What an optimal P, Q and G certificate looks like: BeN at 2.95 Å (doublet), in cc-pVDZ

BeN, with its nuclei 2.95 Å apart along z. We keep 7 electrons in 26 localized ROHF/cc-pVDZ orbitals of the doublet, and freeze 4 core electrons. Filled in Hartree–Fock: 1 = s(Be), 2 = s(N), 3 = px(N). Half filled: 4 = py(N). Empty: 5 = py(Be), 6 = px(Be), 7 = pz(Be), 8 = pz(N). Outer (empty, and beyond the valence shells): 9–17 = s, px, py, pz, dxy, dyz, dz², dxz, dx²−y² on Be; 18–26 = s, px, py, pz, dxy, dyz, dz², dxz, dx²−y² on N.

H is the Hamiltonian in these orbitals, defined by its integrals rounded to doubles, and E₀ is its lowest doublet energy, in this finite basis and not the continuum. Energies are in millihartree, measured from the Hartree–Fock energy, rounded to −68.82283 hartree. Hartree–Fock means the solution that our iterations reach, which need not be the lowest. Bounds are proved, rounding errors included, and other numbers are only computed. The bounds are rounded outwards, and the windows between them come from the printed numbers. A solve can stop short of its optimum, usually by under 0.1 millihartree, so two solves of the same program can differ slightly.

A lower bound L comes from a semidefinite program that writes H − L as a sum of squares, plus terms that vanish at this electron number and spin. The P, Q and G conditions supply the squares O†O in which O is a sum of terms a_p a_q (P), of terms a†_p a†_q (Q), or of terms a†_p a_q and a constant (G). We take the state with S_z = S.

An upper bound comes from a trial state, for which we try two or more choices of orbitals and starting point, suggested by a rough solve of a larger program that also has squares of cubic operators, and keep the most promising. Apart from the bound, we compute the state's second-order perturbation correction, from a random sample of its terms if there are too many to sum.

A selected-CI trial state of about 400,000 determinants in localized orbitals gives E₀ ≤ −193.7, and second-order perturbation theory would lower its energy by 0.01. P, Q and G give E₀ ≥ −250.2, so the window between the bounds is 56.5 wide.

Each condition splits into blocks by the spin of O. Orbitals are numbered as above, with their spins. Every term of G has its Hartree–Fock mean subtracted. A block's weight is the sum of its squared coefficients, its rank counts its orthogonal squares that weigh over 1 millihartree, and its slack is the mean of its squares in the trial state. The slacks add up to the window, apart from rounding.
block | rank | weight | slack
same-spin P | 478 | 58000 | 5.12
opposite-spin P | 508 | 77000 | 12.19
same-spin Q | 1 | 2.3 | 0.04
opposite-spin Q | 3 | 270 | 2.25
spin-conserving G | 123 | 28000 | 24.77
spin-flip G | 96 | 8000 | 12.04

Let Z be a block's Gram matrix, so that its squares sum to Σ Z_AB A†B over its terms A and B. A term's weight is Z_AA. Completing the square on A splits off Z_AA O†O, with O = Σ_B (Z_AB/Z_AA) B. The bound is tight only if O nearly annihilates the ground state. If Hartree–Fock dominates that state, O is built mostly of terms that annihilate Hartree–Fock, and uses the other terms X to cancel what correlation leaves. If X is nearly orthogonal to the rest of those, its best coefficient is about −Σ_B c_B ⟨X†B⟩/⟨X†X⟩, where the c_B are the coefficients of the terms that annihilate Hartree–Fock. Below, means are in the trial state, in thousandths.

Same-spin P. Here are some of its heaviest terms.
term | orbitals | weight
a22↑ a3↑ | outer dxy(N) and px(N) | 480
a26↓ a2↓ | outer dx²−y²(N) and s(N) | 440
a25↑ a3↑ | outer dxz(N) and px(N) | 430
a23↑ a4↑ | outer dyz(N) and py(N) | 430
a25↑ a8↑ | outer dxz(N) and pz(N) | 370
a13↓ a5↓ | outer dxy(Be) and py(Be) | 350
a17↓ a5↓ | outer dx²−y²(Be) and py(Be) | 340
a13↓ a6↓ | outer dxy(Be) and px(Be) | 340

Complete the square on a22↑ a3↑. Its largest terms are these.
term B | orbitals | coefficient | ⟨B†B⟩
a22↑ a3↑ | outer dxy(N) and px(N) | 1.00 | 1.4
a26↑ a4↑ | outer dx²−y²(N) and py(N) | 0.80 | 1.4
a24↑ a4↑ | outer dz²(N) and py(N) | −0.19 | 2.0
a18↑ a4↑ | outer s(N) and py(N) | −0.14 | 2.6
a23↑ a8↑ | outer dyz(N) and pz(N) | −0.14 | 0.82
a20↑ a2↑ | outer py(N) and s(N) | −0.11 | 4.3
With only the terms that annihilate Hartree–Fock, ⟨O†O⟩ would be 0.30. With all its terms it is 0.29.

Complete the square on a25↑ a8↑. Its largest terms are these.
term B | orbitals | coefficient | ⟨B†B⟩
a25↑ a8↑ | outer dxz(N) and pz(N) | 1.00 | 0.82
a24↑ a3↑ | outer dz²(N) and px(N) | 0.82 | 2.0
a25↑ a1↑ | outer dxz(N) and s(Be) | −0.22 | 0.94
a26↑ a3↑ | outer dx²−y²(N) and px(N) | −0.17 | 1.4
a22↑ a4↑ | outer dxy(N) and py(N) | −0.17 | 1.4
a18↑ a3↑ | outer s(N) and px(N) | −0.15 | 2.6
With only the terms that annihilate Hartree–Fock, ⟨O†O⟩ would be 0.43. With all its terms it is 0.41.

Opposite-spin P. Here are some of its heaviest terms.
term | orbitals | weight
a2↑ a26↓ | s(N) and outer dx²−y²(N) | 420
a15↑ a15↓ | outer dz²(Be) | 390
a24↑ a24↓ | outer dz²(N) | 390
a14↑ a14↓ | outer dyz(Be) | 390
a2↑ a25↓ | s(N) and outer dxz(N) | 370
a17↑ a17↓ | outer dx²−y²(Be) | 350
a14↑ a15↓ | outer dyz(Be) and outer dz²(Be) | 350
a16↑ a14↓ | outer dxz(Be) and outer dyz(Be) | 340

Complete the square on a2↑ a26↓. The largest term of O that doesn't annihilate Hartree–Fock is X = a3↑ a3↓, for px(N), with ⟨X†X⟩ = 3. The largest that do are these.
term B | orbitals | coefficient | ⟨B†B⟩ | ⟨X†B⟩
a2↑ a26↓ | s(N) and outer dx²−y²(N) | 1.00 | 0.67 | 0
a26↑ a2↓ | outer dx²−y²(N) and s(N) | 0.31 | 1.2 | 1
a19↑ a19↓ | outer px(N) | 0.17 | 0.17 | 0
a20↑ a20↓ | outer py(N) | −0.17 | 0.15 | 0
a4↑ a20↓ | py(N) and outer py(N) | 0.10 | 0.26 | 0
a3↑ a19↓ | px(N) and outer px(N) | −0.09 | 0.29 | −1
a19↑ a3↓ | outer px(N) and px(N) | 0.07 | 0.35 | 0
These suggest −(0.31·1 + 0.09·1)/3 = −0.133 for the coefficient of X, and the certificate has 0.020.
With only the terms that annihilate Hartree–Fock, ⟨O†O⟩ would be 0.46. With all its terms it is 0.48.

Complete the square on a17↑ a17↓. The largest term of O that doesn't annihilate Hartree–Fock is X = a1↑ a1↓, for s(Be), with ⟨X†X⟩ = 407. The largest that do are these.
term B | orbitals | coefficient | ⟨B†B⟩ | ⟨X†B⟩
a17↑ a17↓ | outer dx²−y²(Be) | 1.00 | 0.022 | −3
a5↑ a5↓ | py(Be) | 0.18 | 8.0 | −54
a6↑ a6↓ | px(Be) | 0.18 | 8.0 | −54
a11↑ a5↓ | outer py(Be) and py(Be) | −0.15 | 0.041 | 3
a10↑ a6↓ | outer px(Be) and px(Be) | −0.15 | 0.042 | 3
a6↑ a10↓ | px(Be) and outer px(Be) | −0.12 | 0.044 | 4
a5↑ a11↓ | py(Be) and outer py(Be) | −0.12 | 0.043 | 4
a15↑ a1↓ | outer dz²(Be) and s(Be) | −0.07 | 0.29 | 5
These suggest −(−1.00·3 − 0.18·54 − 0.18·54 − 0.15·3 − 0.15·3 − 0.12·4 − 0.12·4 − 0.07·5)/407 = 0.061 for the coefficient of X, and the certificate has 0.095.
With only the terms that annihilate Hartree–Fock, ⟨O†O⟩ would be 2.9. With all its terms it is 0.05.

Opposite-spin Q. Here are some of its heaviest terms.
term | orbitals | weight
a†2↑ a†2↓ | s(N) | 140
a†1↑ a†1↓ | s(Be) | 34
a†4↑ a†4↓ | py(N) | 26
a†3↑ a†3↓ | px(N) | 25
a†8↑ a†8↓ | pz(N) | 23

Complete the square on a†2↑ a†2↓. The largest term of O that doesn't annihilate Hartree–Fock is X = a†8↑ a†8↓, for pz(N), with ⟨X†X⟩ = 107. The largest that do are these.
term B | orbitals | coefficient | ⟨B†B⟩ | ⟨X†B⟩
a†2↑ a†2↓ | s(N) | 1.00 | 3.8 | −6
a†4↑ a†4↓ | py(N) | 0.43 | 11.3 | −1
a†3↑ a†3↓ | px(N) | 0.43 | 11.7 | −1
a†18↑ a†2↓ | outer s(N) and s(N) | −0.10 | 18.9 | 1
a†2↑ a†18↓ | s(N) and outer s(N) | −0.08 | 10.4 | 1
These suggest −(−1.00·6 − 0.43·1 − 0.43·1 − 0.10·1 − 0.08·1)/107 = 0.066 for the coefficient of X, and the certificate has 0.405.
With only the terms that annihilate Hartree–Fock, ⟨O†O⟩ would be 12.8. With all its terms it is 7.6.

Spin-conserving G. Here are some of its heaviest terms.
term | orbitals | weight
a†2↓ a26↓ | outer dx²−y²(N) → s(N) | 510
a†4↑ a26↑ | outer dx²−y²(N) → py(N) | 480
a†3↑ a22↑ | outer dxy(N) → px(N) | 480
a†8↑ a24↑ | outer dz²(N) → pz(N) | 460
a†2↓ a18↓ | outer s(N) → s(N) | 450
a†4↑ a23↑ | outer dyz(N) → py(N) | 440
a†3↑ a25↑ | outer dxz(N) → px(N) | 440
a†2↓ a23↓ | outer dyz(N) → s(N) | 410

Complete the square on a†2↓ a26↓. The largest term of O that doesn't annihilate Hartree–Fock is X = a†26↑ a2↑, for s(N) → outer dx²−y²(N), with ⟨X†X⟩ = 986. The largest that do are these.
term B | orbitals | coefficient | ⟨B†B⟩ | ⟨X†B⟩
a†2↓ a26↓ | outer dx²−y²(N) → s(N) | 1.00 | 0.68 | −14
a†2↑ a26↑ | outer dx²−y²(N) → s(N) | −0.18 | 0.67 | 0
a†26↑ a24↑ | outer dz²(N) → outer dx²−y²(N) | −0.06 | 3.2 | −8
a†4↓ a20↓ | outer py(N) → py(N) | 0.06 | 1.5 | 0
a†3↓ a19↓ | outer px(N) → px(N) | −0.06 | 1.6 | 1
a†4↑ a20↑ | outer py(N) → py(N) | 0.05 | 4.7 | 2
a†24↑ a26↑ | outer dx²−y²(N) → outer dz²(N) | −0.05 | 3.2 | 0
These suggest −(−1.00·14 + 0.06·8 − 0.06·1 + 0.05·2)/986 = 0.014 for the coefficient of X, and the certificate has 0.032.
With only the terms that annihilate Hartree–Fock, ⟨O†O⟩ would be 0.37. With all its terms it is 0.47.

Complete the square on a†3↑ a25↑. The largest term of O that doesn't annihilate Hartree–Fock is X = a†8↓ a2↓, for s(N) → pz(N), with ⟨X†X⟩ = 557. The largest that do are these.
term B | orbitals | coefficient | ⟨B†B⟩ | ⟨X†B⟩
a†3↑ a25↑ | outer dxz(N) → px(N) | 1.00 | 1.4 | −15
a†8↑ a24↑ | outer dz²(N) → pz(N) | 0.84 | 2.5 | −21
a†4↑ a23↑ | outer dyz(N) → py(N) | 0.69 | 1.4 | −15
a†8↓ a24↓ | outer dz²(N) → pz(N) | 0.53 | 1.5 | −2
a†2↑ a8↑ | pz(N) → s(N) | 0.42 | 6.8 | −6
These suggest −(−1.00·15 − 0.84·21 − 0.69·15 − 0.53·2 − 0.42·6)/557 = 0.084 for the coefficient of X, and the certificate has 0.124.
With only the terms that annihilate Hartree–Fock, ⟨O†O⟩ would be 13.9. With all its terms it is 3.1.

Spin-flip G. Here are some of its heaviest terms.
term | orbitals | weight
a†2↑ a26↓ | outer dx²−y²(N) → s(N) | 330
a†2↑ a23↓ | outer dyz(N) → s(N) | 280
a†2↓ a24↑ | outer dz²(N) → s(N) | 220
a†2↑ a24↓ | outer dz²(N) → s(N) | 210
a†2↓ a23↑ | outer dyz(N) → s(N) | 200
a†2↑ a2↓ | s(N) | 190
a†2↓ a22↑ | outer dxy(N) → s(N) | 180
a†8↓ a24↑ | outer dz²(N) → pz(N) | 170

Complete the square on a†2↑ a26↓. The largest term of O that doesn't annihilate Hartree–Fock is X = a†26↑ a2↓, for s(N) → outer dx²−y²(N), with ⟨X†X⟩ = 978. The largest that do are these.
term B | orbitals | coefficient | ⟨B†B⟩ | ⟨X†B⟩
a†2↑ a26↓ | outer dx²−y²(N) → s(N) | 1.00 | 0.25 | 14
a†4↑ a4↓ | py(N) | 0.08 | 178.5 | −23
a†24↑ a26↓ | outer dx²−y²(N) → outer dz²(N) | 0.08 | 0.92 | 0
a†26↑ a24↓ | outer dz²(N) → outer dx²−y²(N) | 0.08 | 2.3 | 13
a†23↑ a23↓ | outer dyz(N) | 0.08 | 0.87 | 0
a†3↑ a3↓ | px(N) | −0.08 | 178.9 | 23
These suggest −(1.00·14 − 0.08·23 + 0.08·13 − 0.08·23)/978 = −0.012 for the coefficient of X, and the certificate has −0.029.
With only the terms that annihilate Hartree–Fock, ⟨O†O⟩ would be 0.23. With all its terms it is 0.39.

Complete the square on a†2↓ a22↑. The largest term of O that doesn't annihilate Hartree–Fock is X = a†4↓ a3↑, for px(N) → py(N), with ⟨X†X⟩ = 644. The largest that do are these.
term B | orbitals | coefficient | ⟨B†B⟩ | ⟨X†B⟩
a†2↓ a22↑ | outer dxy(N) → s(N) | 1.00 | 2.0 | 23
a†8↓ a22↑ | outer dxy(N) → pz(N) | 0.08 | 1.9 | 1
a†24↓ a22↑ | outer dxy(N) → outer dz²(N) | 0.07 | 3.2 | 1
a†4↓ a25↑ | outer dxz(N) → py(N) | 0.07 | 1.9 | −2
a†3↓ a23↑ | outer dyz(N) → px(N) | 0.07 | 1.9 | 0
a†22↓ a24↑ | outer dz²(N) → outer dxy(N) | 0.07 | 3.2 | 0
a†23↓ a25↑ | outer dxz(N) → outer dyz(N) | −0.06 | 2.4 | 0
These suggest −(1.00·23 + 0.08·1 + 0.07·1 − 0.07·2)/644 = −0.036 for the coefficient of X, and the certificate has −0.047.
With only the terms that annihilate Hartree–Fock, ⟨O†O⟩ would be 1.3. With all its terms it is 0.60.